Is there a gap in a qubit chain with the moves 001 ↔ 011 and 010 ↔ 101?

Each site of an infinite chain has the states |0⟩, |1⟩, and H = Σhᵢ, where hᵢ acts on 3 consecutive sites as P₁ + P₂ + 2P₃, with orthogonal projectors on
P₁: |001⟩ + 3|011⟩
P₂: 2|010⟩ − |101⟩
P₃: |110⟩
Bound Δ, the infimum of the positive spectrum over all finite defects and domain walls between zero-energy states.

All bounds are rounded outwards (lower ones down, upper ones up). The percentage width comes from the printed bounds, as does the percentage after “at least”, which is rounded down.

Up to period 3, the repeating patterns on which no term acts are 0 and 1.

Upper bounds. H maps a finite defect in such patterns only to other shapes and positions of it, and any positive level among these is at least Δ (z is the Bloch phase per step, tried at ±1). A search of hundreds of defects for low levels gave these examples:
- …111 01 000… only hops, in steps of 1. On it 5H = 15 − 2z − 2z⁻¹. At z = 1 this is 11/5.
- …000 111… only hops, in steps of 1. On it 10H = 10 + 3z + 3z⁻¹. At z = −1 this is 2/5.

On 4 sites, h₁+h₂ splits the strings on which it acts into connected classes:
0001 0011 0111: [[1,3,0], [3,10,3], [0,3,9]]/10, eigenvalues 0, 7/10, 13/10
0010 0101 0110 1001 1011: [[9,−4,3,0,0], [−4,10,0,0,−4], [3,0,29,0,0], [0,0,0,1,3], [0,−4,0,3,11]]/10, characteristic polynomial 1250x⁵ − 7500x⁴ + 14725x³ − 11150x² + 2658x − 1, eigenvalues 0.000377, 0.444, 1.02, 1.59, …
0100 1010 1101: [[4,−2,0], [−2,5,−2], [0,−2,11]]/5, characteristic polynomial 25x³ − 100x² + 111x − 32, eigenvalues 0.451, 1.22, 2.33
1100 (and 1 more with this spectrum): 2

On 5 sites, h₁+h₂+h₃ has these classes:
00001 00011 00111 01111: [[1,3,0,0], [3,10,3,0], [0,3,10,3], [0,0,3,9]]/10, characteristic polynomial x(x − 1)(50x² − 100x + 41), eigenvalues 0, (10 − 3√2)/10, 1, (10 + 3√2)/10
the 18 strings connected to 00010: eigenvalues 0.000980, 0.392, 0.498, 0.695, …
01000 10100 11010 11101: [[4,−2,0,0], [−2,5,−2,0], [0,−2,15,−2], [0,0,−2,11]]/5, characteristic polynomial 25x⁴ − 175x³ + 407x² − 361x + 96, eigenvalues 0.462, 1.25, 2.06, 3.23
11000 (and 2 more with this spectrum): 2

A short certificate, checked exactly, is M = 0.14{h₁,h₂} + 0.53{h₂,h₃} + 0.33{h₃,h₄} + 0.1{h₁,h₃} + 0.9{h₂,h₄} + {h₁,h₄} + ΣᵢΣ_P aᵢ(P) g(P) Pᵢ ≥ 0, where h = Σg(P) P:
projector | g | a₁, a₂, a₃, a₄ | g − Σa
P₁ | 1 | 0.02, 0.2, 0.39, 0.06 | 0.33
P₂ | 1 | 0.08, 0.23, 0.3, 0.06 | 0.33
P₃ | 2 | 0.15, 0.35, 0.28, 0.89 | 0.33
The anticommutators have total weight 1 at each distance up to 3, as in H², and farther terms commute and have products ≥ 0. So the translates of M add up to at most H² − 0.33H, and Δ ≥ 0.33.

Lower bounds. Let εₘ be the least nonzero level of m consecutive terms with open ends. Terms more than 2 apart commute, so their products are ≥ 0, and ‖h‖ ≤ 2. Squaring the block and adding its translates, as Knabe did, then gives Δ ≥ (mεₘ − 2² × 2)/(m − 2), which no length below makes positive. More flexibly, a semidefinite program makes Σᵢⱼhᵢhⱼ/(m − |i − j|) − γΣhᵢ/m + Y⊗1 − 1⊗Y ≥ 0 on the block, where Y acts on the excited states of m − 1 terms, within each class of strings that they connect. Over all translates Y cancels and only distant products are missing, so H² ≥ γH and Δ ≥ γ.
m | largest matrix | εₘ ≥ | in the class of | unknowns in Y | γ | seconds
3 | 18 | 0.000979 | 00010 | 26 | 0.399999 | 0.05
4 | 47 | 0.000116 | 000010 | – | not run | <0.01
5 | 108 | 0.00001 | 0000010 | – | not run | 0.02
6 | 233 | 0.000001 | 00000010 | – | not run | 0.04

What mattered at m = 3. Each version of that inequality is limited by a worst block state (uncertified), whose products at distance 0, 1, … add up to about the best γ, in units of its energy. With Y = 0 it has 51, 3, 46% of its energy on successive terms, whereas Y forces equal shares.
version | % of its energy in the leading parts of h | products by distance | γ
Y = 0 | P₂: 50, P₁: 50, the rest: <1 | 1.004, −0.173, −2.580 | none
full | P₁: 100 | 1.000, −0.600, ≈0 | 0.399999

So 0.399999 ≤ Δ ≤ 2/5, a width of under 0.001% of the upper bound. The level ε₆ ≤ 0.000002, with 49, 13, 35, 3, <1, ≈0% of its energy on successive terms, lies at least 99% below Δ: the ends put it inside the bulk gap.